A one-dimensional mixture of three Bose gases and one Fermi gas with contact repulsion

Spinless particles fill an infinite line, with ħ = 1, total density 1 and pair potentials λc δ(x − x′). We bound the ground-state energy per particle, E, at λ = 0.05, 0.1, 0.5 and 5.

Species | Density | Mass | c with A | c with B | c with C | c with D
A (boson) | 0.1 | 1 | 6 | 2 | 1 | 0
B (boson) | 0.5 | 1 | 2 | 3 | 2 | 1
C (boson) | 0.1 | 1 | 1 | 2 | 4 | 4
D (fermion) | 0.3 | 1 | 0 | 1 | 4 | –

Bounds on E and e(γ) are rounded outwards (lower ones down, upper ones up). Gaps come from the printed numbers.

A Lieb–Liniger gas of density n, inverse mass μ and coupling g has the energy density μn³e(γ)/2, with γ = g/(μn). Here e rises from γ at weak coupling to π²/3, and is enclosed from its integral equation, at the unrounded γ. The lowest state of any symmetry is bosonic, so this is a lower bound for any set of species that share μ and g. Split H into such pieces, where the μ's of those that hold a species add to at most its 1/mass, and the g's of those that hold a pair to at most its λc. The pieces' energies add to a lower bound. Like fermions never meet, so their coupling counts as ∞.

λ | Piece | n | μ | g | γ | e(γ) ≥ | Energy
0.05 | ABC | 0.7 | 0.51 | 0.05 | 0.140 | 0.11907 | 0.01041
0.05 | BCD | 0.9 | 0.062 | 0.05 | 0.896 | 0.58717 | 0.01327
0.05 | AB | 0.6 | 0.426 | 0.05 | 0.196 | 0.16136 | 0.00742
0.05 | CD | 0.4 | 0.031 | 0.1 | 8.06 | 2.1524 | 0.00214
0.05 | A | 0.1 | 0.064 | 0.2 | 31.3 | 2.9076 | 0.00009
0.05 | D | 0.3 | 0.907 | ∞ | ∞ | 3.2898 | 0.04028
So E ≥ 0.0736. Unused coupling: CD 0.05.
0.1 | ABC | 0.7 | 0.48 | 0.1 | 0.298 | 0.2344 | 0.01930
0.1 | BCD | 0.9 | 0.12 | 0.1 | 0.926 | 0.6023 | 0.02634
0.1 | AB | 0.6 | 0.398 | 0.1 | 0.419 | 0.3150 | 0.01354
0.1 | CD | 0.4 | 0.063 | 0.2 | 7.94 | 2.140 | 0.00431
0.1 | A | 0.1 | 0.122 | 0.4 | 32.8 | 2.923 | 0.00018
0.1 | D | 0.3 | 0.817 | ∞ | ∞ | 3.289 | 0.03628
So E ≥ 0.0999. Unused coupling: CD 0.1.
0.5 | ABC | 0.7 | 0.37 | 0.5 | 1.93 | 1.025 | 0.0650
0.5 | BCD | 0.9 | 0.34 | 0.5 | 1.63 | 0.9156 | 0.1135
0.5 | AB | 0.6 | 0.29 | 0.5 | 2.87 | 1.318 | 0.0413
0.5 | CD | 0.4 | 0.29 | 1 | 8.62 | 2.202 | 0.0204
0.5 | A | 0.1 | 0.34 | 2 | 58.8 | 3.077 | 0.0005
0.5 | D | 0.3 | 0.37 | ∞ | ∞ | 3.289 | 0.0164
So E ≥ 0.257. Unused coupling: CD 0.5.
5 | ABC | 0.7 | 0.26 | 5 | 27.5 | 2.8608 | 0.1276
5 | BCD | 0.9 | 0.74 | 5 | 7.51 | 2.0972 | 0.5657
5 | A | 0.1 | 0.74 | 25 | 338 | 3.2512 | 0.0012
5 | D | 0.3 | 0.26 | ∞ | ∞ | 3.2898 | 0.0115
So E ≥ 0.706. Unused coupling: AB 5, BB 5, CC 10, CD 15.

From above, a group of species shares one Lieb–Liniger wavefunction, with μ averaged over its particles and g over its pairs. Groups that overlap are independent, and add the mean field λc n n′ for each two of their species. Separate domains divide the line; n is then the density inside one, and its energy is weighted by its share.

λ | Group | Domain (share) | n | μ | g | γ | e(γ) ≤ | Energy
0.05 | A | 1 (1) | 0.1 | 1 | 0.3 | 3.00 | 1.353 | 0.00068
0.05 | BC | 1 (1) | 0.6 | 1 | 0.1375 | 0.229 | 0.1860 | 0.02009
0.05 | D | 1 (1) | 0.3 | 1 | ∞ | ∞ | 3.290 | 0.04442
Mean field adds 0.01900, so E ≤ 0.0842.
0.1 | ABC | 1 (1) | 0.7 | 1 | 127/490 | 0.370 | 0.2835 | 0.04862
0.1 | D | 1 (1) | 0.3 | 1 | ∞ | ∞ | 3.290 | 0.04442
Mean field adds 0.02700, so E ≤ 0.1201.
0.5 | AB | 1 (0.88) | 15/22 | 1 | 101/72 | 2.06 | 1.071 | 0.1494
0.5 | D | 1 (0.88) | 15/44 | 1 | ∞ | ∞ | 3.290 | 0.0574
0.5 | C | 2 (0.12) | 5/6 | 1 | 2 | 2.40 | 1.182 | 0.0410
Mean field adds 0.0852, so E ≤ 0.333.
5 | A | 1 (0.36) | 5/18 | 1 | 30 | 108 | 3.172 | 0.0122
5 | D | 1 (0.36) | 5/6 | 1 | ∞ | ∞ | 3.290 | 0.3427
5 | BC | 2 (0.64) | 15/16 | 1 | 13.75 | 14.7 | 2.559 | 0.6747
So E ≤ 1.030.

Method | λ = 0.05 | λ = 0.1 | λ = 0.5 | λ = 5
E ≥, pieces of one species (0.03 s per λ) | 0.0603 | 0.0727 | 0.131 | 0.228
E ≥, pieces of up to two species (0.07 s) | 0.0685 | 0.0900 | 0.218 | 0.537
E ≥, pieces of up to three species (0.1 s) | 0.0736 | 0.0999 | 0.257 | 0.706
E ≥, pieces of up to four species (0.1 s) | 0.0736 | 0.0999 | 0.257 | 0.706
E ≤, all independent | 0.0844 | 0.1208 | 0.372 | 2.629
E ≤, one group | 1.6450 | 1.6450 | 1.645 | 1.645
E ≤, all apart | 0.2130 | 0.2987 | 0.674 | 1.406
E ≤, best grouping | 0.0842 | 0.1201 | 0.333 | 1.030
best gap/upper bound | 13% | 17% | 23% | 31%